Three-index conditions on a few orbitals: quartet BC at 2.5 Å, (7e, 8o)

The bond is stretched from 1.48 to 2.5 Å. H is the Coulomb Hamiltonian of 7 electrons in the 8 natural orbitals of a ⁴A₂ CASSCF/cc-pVDZ solution, with 2 inner orbitals (2 a₁) kept full. This finite model is defined by its integrals in double precision, and its lower bounds say nothing about the continuum.

Orbitals (C2v labels; main atomic weights):
1 (a₁): σ; C 2s 85%, B 2s 10%
2 (a₁): σ*; B 2s 87%, C 2s 9%
3 (a₁): σ; C 2p 52%, B 2p 43%
4 (b₁), 5 (b₂): π; C 2p 85%, B 2p 14%
6 (a₁): σ*; B 2p 51%, C 2p 44%
7 (b₁), 8 (b₂): π*; B 2p 85%, C 2p 15%

The determinant Φ with occupations |22111000⟩ and unpaired spins up lies at −62.1966 hartree. E is H's lowest quartet eigenvalue, in millihartree (mEh) from there, and −E will be called the correlation energy. On which orbitals must T1 and T2′ be imposed to mend the DQG lower bound?

Energy bounds are rounded outwards (lower ones down, upper ones up). The gaps and percentages that follow come from the printed numbers.

⟨H⟩ is linear in the one- and two-electron density matrices (the moments), so its minimum under conditions that every state obeys is a lower bound, here certified in interval arithmetic. The minimizing moments are called the optimum. With annihilators a, occupations n = a†a and their total N, ⟨B†B⟩ ≥ 0 for any linear combination B of monomials aa (D), a†a† (Q) or a†a (G). For aaa (T1) or a†aa (T2), the three-electron terms cancel in ⟨B†B + BB†⟩ ≥ 0. T2′ is ⟨B†B + CC†⟩ ≥ 0, where C is of type a†aa and B adds single annihilators to it. With S_z = S = 3/2, the sum rules are ⟨X(N↑ − 5)⟩ = ⟨X(N↓ − 2)⟩ = ⟨XS₊⟩ = 0 for X = 1 or a†a.

Full CI (352 ⁴A₂ functions) gives a state Ψ with the leading weights |22111000⟩ 0.823, |22001110⟩ 0.028, |22010101⟩ 0.028, |20111020⟩ 0.014, |20111002⟩ 0.014, |22100011⟩ 0.012 and occupations 1.951, 1.888, 0.946, 0.942, 0.942, 0.116, 0.107, 0.107. Ψ proves E ≤ −102.756 and is numerically exact, so a lower bound's gap to that is its own slack. DQG gives E ≥ −121.04 in 1 s, a gap of 18.284 mEh, or 18% of the correlation energy.

Restricted to k orbitals, T1 and T2′ are matrices with one row for each operator, or C(2k,3) + 2k C(2k,2) + 2k rows. The DQG optimum, with (uncertified) occupations 1.916, 1.812, 0.946, 0.935, 0.935, 0.133, 0.161, 0.161, violates them by over 10⁻⁵ on 1 of the 28 pairs, 18 of the 56 triples and 55 of the 70 quadruples of orbitals. An eigenvalue is the least value of a condition's mean square over B with coefficients of norm 1. Each line below adds the conditions on one of the most violated sets to DQG, or on all sets of a size at once, as separate matrices.
orbitals | rows | lowest eigenvalue | E ≥ | DQG gap closed
{1,2} | 32 | −0.0018 | −121.03 | 0.1%
{1,2,6} | 116 | −0.017 | −120.86 | 1.0%
{2,3,6} | 116 | −0.0089 | −120.98 | 0.3%
{1,4,7} | 116 | −0.0074 | −120.92 | 0.7%
{1,2,3,6} | 288 | −0.030 | −117.56 | 19%
{1,2,6,7} | 288 | −0.018 | −120.78 | 1.4%
{1,2,6,8} | 288 | −0.018 | −120.78 | 1.4%
{1,2,4,6} | 288 | −0.018 | −120.85 | 1.0%
all pairs | 896 | – | −121.03 | 0.1%
all triples | 6496 | – | −120.20 | 4.6%

Now grow the best of those quadruples, 1 [σ], 2 [σ*], 3 [σ] and 6 [σ*], by adding each time the orbital that exposes the lowest eigenvalue. The DQG optimum violates T1 on the set. Take B₁ = a₆↓a₆↑a₃↑ and B₂ = a₆↑a₃↑a₂↓ (braces are anticommutators).
rounded mean of | Ψ | DQG
{B₁†, B₁} = n₃↑n₆↑n₆↓ + (1−n₃↑)(1−n₆↑)(1−n₆↓) = 1 − n₃↑ − n₆↑ − n₆↓ + n₃↑n₆↑ + n₃↑n₆↓ + n₆↑n₆↓ | 0.011 | 0.025
{B₂†, B₂} = n₂↓n₃↑n₆↑ + (1−n₂↓)(1−n₃↑)(1−n₆↑) | 0.015 | −0.001
{B₁†, B₂} = [n₃↑n₆↑ − (1−n₃↑)(1−n₆↑)]a†₆↓a₂↓ = −(1 − n₃↑ − n₆↑)a†₆↓a₂↓ | −0.002 | −0.016
The last column's −0.001 for B₂ is already impossible, and the cross term makes it worse. For B = B₁ + 2B₂, ⟨B†B + BB†⟩ = 0.025 − 4×0.001 − 4×0.016 = −0.043, against 0.063 in Ψ.
The DQG optimum violates T2′ on the set. Take B₁ = a†₂↓a₂↑a₁↑ and B₂ = a†₁↓a₂↑a₁↑.
rounded mean of | Ψ | DQG
{B₁†, B₁} = n₁↑n₂↑(1−n₂↓) + (1−n₁↑)(1−n₂↑)n₂↓ = n₂↓ + n₁↑n₂↑ − n₁↑n₂↓ − n₂↑n₂↓ | 0.0196 | 0.0480
{B₂†, B₂} = n₁↑(1−n₁↓)n₂↑ + (1−n₁↑)n₁↓(1−n₂↑) | 0.0163 | −0.0001
{B₁†, B₂} = −[n₁↑n₂↑ − (1−n₁↑)(1−n₂↑)]a†₁↓a₂↓ = (1 − n₁↑ − n₂↑)a†₁↓a₂↓ | 0.0107 | 0.0091
The last column's −0.0001 for B₂ is already impossible, and the cross term makes it worse. For B = B₁ − 4B₂, ⟨B†B + BB†⟩ = 0.0480 − 16×0.0001 − 8×0.0091 = −0.0264, against 0.1948 in Ψ. With 288 rows on {1,2,3,6} (1.4 s), E ≥ −117.56: 19% of the DQG gap is closed.

Adding orbital 4, 5, 7 or 8 would expose an eigenvalue of −0.0044, −0.0044, −0.0048 or −0.0048, so 7 [π*] is next. With 580 rows on {1,2,3,6,7} (1.8 s), E ≥ −117.04: 22% of the DQG gap is closed.

Adding orbital 4, 5 or 8 would expose an eigenvalue of −0.017, −0.0043 or −0.012, so 4 [π] is next. The previous optimum violates T1 on the enlarged set. Take B₁ = a₇↓a₄↑a₁↑ and B₂ = a₄↓a₄↑a₁↑.
rounded mean of | Ψ | optimum
{B₁†, B₁} = n₁↑n₄↑n₇↓ + (1−n₁↑)(1−n₄↑)(1−n₇↓) = 1 − n₁↑ − n₄↑ − n₇↓ + n₁↑n₄↑ + n₁↑n₇↓ + n₄↑n₇↓ | 0.0190 | 0.0181
{B₂†, B₂} = n₁↑n₄↑n₄↓ + (1−n₁↑)(1−n₄↑)(1−n₄↓) | 0.0067 | 0.0044
{B₁†, B₂} = [n₁↑n₄↑ − (1−n₁↑)(1−n₄↑)]a†₇↓a₄↓ = −(1 − n₁↑ − n₄↑)a†₇↓a₄↓ | 0.0066 | 0.0148
In the last column the cross term's size exceeds the Cauchy–Schwarz limit √(0.0181×0.0044) = 0.0089. For B = B₁ − B₂, ⟨B†B + BB†⟩ = 0.0181 + 0.0044 − 2×0.0148 = −0.0071, against 0.0125 in Ψ.
The previous optimum violates T2′ on the enlarged set. Take B₁ = a†₁↑a₆↑a₄↓, B₂ = a†₂↑a₇↑a₁↓, B₃ = a†₁↑a₇↑a₁↓ and B₄ = a†₁↑a₄↑a₁↓, with {B₁†, B₂} = 0.
rounded mean of | Ψ | optimum
{B₁†, B₁} = (1−n₁↑)n₄↓n₆↑ + n₁↑(1−n₄↓)(1−n₆↑) = n₁↑ − n₁↑n₄↓ − n₁↑n₆↑ + n₄↓n₆↑ | 0.88666 | 0.88546
{B₂†, B₂} = n₁↓(1−n₂↑)n₇↑ + (1−n₁↓)n₂↑(1−n₇↑) | 0.03782 | 0.03349
{B₃†, B₃} = (1−n₁↑)n₁↓n₇↑ + n₁↑(1−n₁↓)(1−n₇↑) | 0.01902 | 0.01634
{B₄†, B₄} = (1−n₁↑)n₁↓n₄↑ + n₁↑(1−n₁↓)(1−n₄↑) | 0.00998 | 0.01537
{B₁†, B₃} = [(1−n₁↑) + n₁↑]a†₄↓a†₆↑a₇↑a₁↓ = a†₄↓a†₆↑a₇↑a₁↓ | 0.00056 | −0.01075
{B₁†, B₄} = [(1−n₁↑) + n₁↑]a†₄↓a†₆↑a₄↑a₁↓ = a†₄↓a†₆↑a₄↑a₁↓ | 0.02955 | 0.04287
{B₂†, B₃} = −[n₁↓n₇↑ − (1−n₁↓)(1−n₇↑)]a†₁↑a₂↑ = (1 − n₁↓ − n₇↑)a†₁↑a₂↑ | −0.00704 | −0.00533
{B₂†, B₄} = −[n₁↓ + (1−n₁↓)]a†₁↑a†₇↑a₄↑a₂↑ = −a†₁↑a†₇↑a₄↑a₂↑ | −0.00036 | 0.00337
{B₃†, B₄} = [(1−n₁↑)n₁↓ − n₁↑(1−n₁↓)]a†₇↑a₄↑ = −(n₁↑ − n₁↓)a†₇↑a₄↑ | 0.00439 | 0.01325
For B = B₁ + 4B₂ + 14B₃ − 15B₄, the last column gives ⟨B†B + BB†⟩ = 0.88546 + 16×0.03349 + 196×0.01634 + 225×0.01537 − 28×0.01075 − 30×0.04287 − 112×0.00533 − 120×0.00337 − 420×0.01325 = −0.07127, against 4.00530 in Ψ. With 1,024 rows on {1,2,3,4,6,7} (4.4 s), E ≥ −113.84: 39% of the DQG gap is closed.

Adding orbital 5 or 8 would expose an eigenvalue of −0.0096 or −0.012, so 8 [π*] is next. The previous optimum violates T1 on the enlarged set. Take B₁ = a₈↑a₄↑a₂↓, B₂ = a₈↑a₄↑a₃↓, B₃ = a₈↑a₇↑a₁↓ and B₄ = a₈↑a₇↑a₂↓.
rounded mean of | Ψ | optimum
{B₁†, B₁} = n₂↓n₄↑n₈↑ + (1−n₂↓)(1−n₄↑)(1−n₈↑) = 1 − n₂↓ − n₄↑ − n₈↑ + n₂↓n₄↑ + n₂↓n₈↑ + n₄↑n₈↑ | 0.0447 | 0.0509
{B₂†, B₂} = n₃↓n₄↑n₈↑ + (1−n₃↓)(1−n₄↑)(1−n₈↑) | 0.0421 | 0.0486
{B₃†, B₃} = n₁↓n₇↑n₈↑ + (1−n₁↓)(1−n₇↑)(1−n₈↑) | 0.0389 | 0.0389
{B₄†, B₄} = n₂↓n₇↑n₈↑ + (1−n₂↓)(1−n₇↑)(1−n₈↑) | 0.0319 | 0.0269
{B₁†, B₂} = [n₄↑n₈↑ − (1−n₄↑)(1−n₈↑)]a†₂↓a₃↓ = −(1 − n₄↑ − n₈↑)a†₂↓a₃↓ | −0.0003 | 0.0061
{B₁†, B₃} = [n₈↑ + (1−n₈↑)]a†₂↓a†₄↑a₇↑a₁↓ = a†₂↓a†₄↑a₇↑a₁↓ | 0.0053 | 0.0004
{B₁†, B₄} = [n₂↓n₈↑ − (1−n₂↓)(1−n₈↑)]a†₄↑a₇↑ = −(1 − n₂↓ − n₈↑)a†₄↑a₇↑ | −0.0211 | −0.0239
{B₂†, B₃} = [n₈↑ + (1−n₈↑)]a†₃↓a†₄↑a₇↑a₁↓ = a†₃↓a†₄↑a₇↑a₁↓ | 0.0172 | 0.0150
{B₂†, B₄} = [n₈↑ + (1−n₈↑)]a†₃↓a†₄↑a₇↑a₂↓ = a†₃↓a†₄↑a₇↑a₂↓ | 0.0185 | 0.0242
{B₃†, B₄} = [n₇↑n₈↑ − (1−n₇↑)(1−n₈↑)]a†₁↓a₂↓ = −(1 − n₇↑ − n₈↑)a†₁↓a₂↓ | 0.0051 | 0.0163
For B = 2B₁ − 2B₂ − B₃ + 4B₄, the last column gives ⟨B†B + BB†⟩ = 4×0.0509 + 4×0.0486 + 0.0389 + 16×0.0269 − 8×0.0061 − 4×0.0004 − 16×0.0239 + 4×0.0150 − 16×0.0242 − 8×0.0163 = −0.0231, against 0.2721 in Ψ. With 1,652 rows on {1,2,3,4,6,7,8} (6.0 s), E ≥ −111.93: 50% of the DQG gap is closed.

Orbital 5 [π] comes last. The previous optimum violates T1 on the enlarged set. Take B₁ = a₅↑a₂↓a₂↑ and B₂ = a₈↓a₈↑a₅↑.
rounded mean of | Ψ | optimum
{B₁†, B₁} = n₂↑n₂↓n₅↑ + (1−n₂↑)(1−n₂↓)(1−n₅↑) = 1 − n₂↑ − n₂↓ − n₅↑ + n₂↑n₂↓ + n₂↑n₅↑ + n₂↓n₅↑ | 0.876 | 0.860
{B₂†, B₂} = n₅↑n₈↑n₈↓ + (1−n₅↑)(1−n₈↑)(1−n₈↓) | 0.019 | 0.013
{B₁†, B₂} = [n₅↑ + (1−n₅↑)]a†₂↑a†₂↓a₈↓a₈↑ = a†₂↑a†₂↓a₈↓a₈↑ | −0.116 | −0.122
In the last column the cross term's size exceeds the Cauchy–Schwarz limit √(0.860×0.013) = 0.106. For B = B₁ + 6B₂, ⟨B†B + BB†⟩ = 0.860 + 36×0.013 − 12×0.122 = −0.136, against 0.168 in Ψ.
The previous optimum violates T2′ on the enlarged set. Take B₁ = a†₈↓a₅↑a₂↓ and B₂ = a†₂↑a₈↑a₅↑.
rounded mean of | Ψ | optimum
{B₁†, B₁} = n₂↓n₅↑(1−n₈↓) + (1−n₂↓)(1−n₅↑)n₈↓ = n₈↓ + n₂↓n₅↑ − n₂↓n₈↓ − n₅↑n₈↓ | 0.8779 | 0.8580
{B₂†, B₂} = (1−n₂↑)n₅↑n₈↑ + n₂↑(1−n₅↑)(1−n₈↑) | 0.0211 | 0.0149
{B₁†, B₂} = −[n₅↑ + (1−n₅↑)]a†₂↑a†₂↓a₈↓a₈↑ = −a†₂↑a†₂↓a₈↓a₈↑ | 0.1157 | 0.1223
In the last column the cross term's size exceeds the Cauchy–Schwarz limit √(0.8580×0.0149) = 0.1131. For B = B₁ − 6B₂, ⟨B†B + BB†⟩ = 0.8580 + 36×0.0149 − 12×0.1223 = −0.0732, against 0.2491 in Ψ. With 2,496 rows on {1,2,3,4,5,6,7,8} (12 s), E ≥ −104.017: 93% of the DQG gap is closed, and 1.261 mEh (1.2% of the correlation energy) is left.

So 7 of the 8 orbitals, with 66% of the rows, bring 54% of what all 8 gain.